Gap of an XYZ ferromagnet at its factorizing field on the square lattice

Spins ½ sit on the square lattice (each site has 4 neighbours). H sums a term h over the bonds: P + (1/2)Q, where P projects on 3|↑↑⟩ − 4|↓↓⟩ and Q on the singlet. Bound the least nonzero level Δ in the limit of large tori.

All bounds are rounded outwards (lower ones down, upper ones up). The percentage width comes from the printed bounds.

In Pauli matrices, h = 3/8 − (73/200)XX′ + (23/200)YY′ + (1/8)ZZ′ − (7/100)(Z + Z′). The two uniform products of |↑⟩ ± (√3/2)|↓⟩ have zero energy, and overlap by 1/7 per site.

Upper bounds. Call one ground state's spin 0 and the orthogonal spin 1. Then h gives 01 the energy 73/100 and 11 the energy 1/25, with amplitude 23/100 for 01 ↔ 10 and −2√3/25 for 01 ↔ 11. Waves of a few flips become orthogonal to both ground states on large tori. One flip spread evenly over all sites costs 4 × 24/25 = 96/25. The normalized uniform waves of one flip and two on bonds have the matrix [[96/25,−4√6/25], [−4√6/25,221/50]], whose lowest level gives Δ ≤ 3.65. The best one-flip Bloch wave found gives Δ ≤ 2.00001. Allowing up to 5 moves away from one flip gains nothing in the first 6 digits.

Lower bounds come from H² ≥ γH. In H², products of disjoint bonds are ≥ 0, and adjacent ones obey {h,h′} ≥ −c(h + h′), with c set by the worse parity sector of three spins:
on ↓↑↑, ↑↓↑, ↑↑↓, ↓↓↓: h + h′ = [[61,−25,0,−48], [−25,50,−25,0], [0,−25,61,−48], [−48,0,−48,128]]/100, {h,h′} = [[1800,−1525,2929,−4272], [−1525,1250,−1525,2400], [2929,−1525,1800,−4272], [−4272,2400,−4272,8192]]/10000, c = 0.1851 ≤ 0.186
Also (1/2)h ≤ h² ≤ h. So each bond is left with γ = 1/2 − 6 × 0.186 ≈ −0.62, which proves nothing.

Knabe's argument squares the star of bonds at each site, which counts each adjacent pair once and each h² twice. The star of 4 has gap ≥ 0.628 (a root of 10000x⁴ − 72200x³ + 175337x² − 164386x + 50424). Then each bond is left with γ = 0.628 + 0.628 − 1, and Δ ≥ 0.256.
The squares of bonds have gap 1. Square each instead, correct the count of h², and pay c for the adjacent pairs left over. Then each bond is left with γ = 2 × 1 − 1 − 2 × 0.186, and Δ ≥ 0.628.

A semidefinite program instead splits H² − γH, sharing out its nearby products and each P and Q among clusters so that every cluster's operator is ≥ 0:
clusters added | shapes so far | unknown weights | Δ ≥ | seconds
three connected sites | 2 | 4 | fails (≈ −0.32) | 0.01
a site with its neighbours and all their mutual bonds | 3 | 8 | 0.607 | 0.04
loops of 4 sites | 4 | 12 | 1.42 | 0.05
all connected sets of 4 | 8 | 39 | 1.43 | 0.09
all connected sets of 5 | 19 | 165 | 1.72 | 0.3
two loops with a common bond, up to 7 sites | 20 | 179 | 1.99998 | 0.4
Without the products of disjoint bonds, the last row would give 0.608.

So 1.99998 ≤ Δ ≤ 2.00001, a width of 0.0015% of the upper bound.